Onsager's bound for 60 line charges in a round harmonic trap

60 classical line charges (or point vortices) move in a plane: 10 of kind A (charge q = 1, stiffness s = 1) and 50 of kind B (charge q = 1, stiffness s = 2). A pair at distance r has the energy −qq′ ln r, and the trap gives each particle qsρ²/2, where ρ is its distance from the centre. A charge 4 of the same sign is fixed at the centre. Enclose the lowest energy E₀.

Bounds are rounded outwards (lower ones down, upper ones up). Percentage gaps come from the printed bounds.

Onsager's idea is to smear each charge over a disc of radius a. By Newton's theorem that can only lower the repulsions, and it adds the self-energy q²(1/8 − ½ ln a). The result is a charged fluid, whose energy is convex in its density, so it can't lie below the fluid's equilibrium.

The fluid. A layer that encloses the charge y balances at ρ² = y/s, and adds (y/2)(1 − ln(y/s)) per unit charge, whose integral is y²(3/8 − ¼ ln(y/s)). Stiffer kinds lie inside, with empty gaps between them.
kind | y | ρ | energy
B | 4 to 54 | 1.414 to 5.196 | −1312.392
A | 54 to 64 | 7.348 to 8 | −908.227
The total is −2220.619.

Smearing also raises a particle's trap energy by (1/4)qsa². The two costs are least at a² = q/s, when the disc has the fluid's density, and then total q²(3/8 − ½ ln a). The table uses the unrounded a.
kind | a | cost each | cost in all
A | 1 | 0.375 | 3.750
B | 0.7071 | 0.54829 | 27.415
Subtracting 31.165 gives E₀ ≥ −2251.79.

The best of 300 numerical descents gives −2251.79 ≤ E₀ ≤ −2248.77. Its particles lie at these ρ:
kind | fluid | crystal | 2a | median distance to the nearest particle of any kind
A | 7.35–8.00 | 10 at 7.65 | 2.00 | 3.11
B | 1.41–5.20 | 10 at 2.06–2.07, 17 at 3.23–3.39, 23 at 4.53–4.64 | 1.41 | 1.23

Overlapping discs account for 1.3% of the gap (uncertified, from unrounded values): 87 BB pairs within 1.41, the closest at 1.21. The rest is the smeared crystal's energy above the fluid's. Relative to Σq² = 60, the gap is 5.0%. Other shapes, each at its best size, do no better:
smearing | lower bound | gap
hollow rings | −2254.69 | 9.9%
Gaussian clouds | −2252.95 | 7.0%
discs of one radius, 0.739 | −2252.22 | 5.8%